Four particles on a line with contact forces, of masses 1, 1, 1 and ∞

In the 1D continuum (ħ = 1), four particles with masses 1, 1, 1 and ∞ have
H = p₁²/2 + p₂²/2 + p₃²/2 − 2δ(x₁₂) − 2δ(x₁₃) − 3δ(x₁₄) − 2δ(x₂₃) − 3δ(x₂₄) − δ(x₃₄).
E is the bottom of the spectrum, with particle 4 fixed, with no exchange symmetry imposed. Here xᵢⱼ = xᵢ − xⱼ.

Final and intermediate bounds are rounded outwards (lower ones down, upper ones up). Percentage gaps come from the printed bounds.

1. Pairs. If the momentum k is conjugate to a separation x, the lowest level of ak² − gδ(x) is −g²/(4a). A sum of such terms is at least the sum of their minima, and repulsions can be dropped. If each particle splits its kinetic energy equally among its pairs, they get a = 1/3, 1/3, 1/6, 1/3, 1/6, 1/6, and E ≥ −(3·4/(1/3) + 2·9/(1/6) + 1/(1/6))/4 = −37.5.

2. Local energy. The kinks of ψ = exp(−(|x₁₂| + |x₁₃| + 3|x₁₄| + |x₂₃| + 3|x₂₄| + |x₃₄|)) cancel every δ. With the particles in a given order, ψ decays along each gap at a rate that sums the coefficients across it. Let Q = Σ (change of rate at a particle)²/(its mass). With rates in units of 1, Hψ/ψ = −(1/2)Q. Up to symmetry the orders are
1234: rates 5, 8, 7; Q = 5² + 3² + 1² = 35
1243: rates 5, 8, 3; Q = 5² + 3² + 3² = 43
1324: rates 5, 6, 7; Q = 5² + 1² + 1² = 27
1342: rates 5, 6, 5; Q = 5² + 1² + 5² = 51
1423: rates 5, 6, 3; Q = 5² + 3² + 3² = 43
3124: rates 3, 6, 7; Q = 3² + 3² + 1² = 19
By Barta's inequality the worst order, 1342, gives E ≥ −(1/2)·51 = −25.5.

3. The same ψ as a trial state. An order's weight is its relative multiplicity (1 unless marked) over the product of its rates:
Σ weights = 1/280 + 1/120 + 1/210 + 1/150 + 1/90 + 1/126 = 89/2100 ≤ 0.042381,
Σ weights·Q = 35/280 + 43/120 + 27/210 + 51/150 + 43/90 + 19/126 = 3319/2100 ≥ 1.5804,
so E ≤ −(1/2)·1.5804/0.042381 ≤ −18.64.

Result: −25.5 ≤ E ≤ −18.64. Relative to the trial state's total binding, 18.64, the gaps are 101% (equal shares) and 36.8% (local energy). Orders equivalent to 1342 hold 15.7% of ψ², and those equivalent to 1423, with the largest weight, hold 26.2%.

The same argument bounds each pair of fragments. Their largest Q add up to one of these values, each shown for one split:
234 and 1: 4² + 2² = 20
124 and 3: 4² + 4² = 32
123 and 4: 2² + 2² = 8
34 and 12: 1² + 1² + 1² = 3
24 and 13: 3² + 1² + 1² = 11
So the break-up threshold is at least −(1/2)·32 = −16, and the cluster is bound by at least 2.64.

Second case. Four particles with masses 1, 1, 1 and ∞ have
H = p₁²/2 + p₂²/2 + p₃²/2 − 3δ(x₁₂) − 6δ(x₁₃) − δ(x₁₄) − 6δ(x₂₃) − δ(x₂₄) − 4δ(x₃₄).

1. Pairs. If each particle splits its kinetic energy equally among its pairs, they get a = 1/3, 1/3, 1/6, 1/3, 1/6, 1/6, and E ≥ −(9/(1/3) + 2·36/(1/3) + 2/(1/6) + 16/(1/6))/4 = −87.75.

2. Local energy. The kinks of ψ = exp(−(1/2)(3|x₁₂| + 6|x₁₃| + 2|x₁₄| + 6|x₂₃| + 2|x₂₄| + 8|x₃₄|)) cancel every δ. With rates in units of 1/2, Hψ/ψ = −(1/8)Q. Up to symmetry the orders are
1234: rates 11, 16, 12; Q = 11² + 5² + 4² = 162
1243: rates 11, 16, 20; Q = 11² + 5² + 20² = 546
1324: rates 11, 19, 12; Q = 11² + 8² + 7² = 234
1342: rates 11, 19, 11; Q = 11² + 8² + 11² = 306
1423: rates 11, 19, 20; Q = 11² + 1² + 20² = 522
3124: rates 20, 19, 12; Q = 20² + 1² + 7² = 450
By Barta's inequality the worst order, 1243, gives E ≥ −(1/8)·546 = −68.25.

3. The same ψ as a trial state.
Σ weights = 1/2112 + 1/3520 + 1/2508 + 1/2299 + 1/4180 + 1/4560 ≤ 0.0020499,
Σ weights·Q = 162/2112 + 546/3520 + 234/2508 + 306/2299 + 522/4180 + 450/4560 ≥ 0.68178,
so E ≤ −(1/8)·0.68178/0.0020499 ≤ −41.57.

Result: −68.25 ≤ E ≤ −41.57. Relative to the trial state's total binding, 41.57, the gaps are 111% (equal shares) and 64.2% (local energy). Orders equivalent to 1243 hold 13.9% of ψ², and those equivalent to 1234, with the largest weight, hold 23.1%.

The same argument bounds each pair of fragments. Their largest Q add up to one of these values, each shown for one split:
234 and 1: 8² + 14² = 260
124 and 3: 5² + 5² = 50
123 and 4: 9² + 3² + 12² = 234
34 and 12: 8² + 3² + 3² = 82
24 and 13: 2² + 6² + 6² = 76
So the break-up threshold is at least −(1/8)·260 = −32.5, and the cluster is bound by at least 9.07.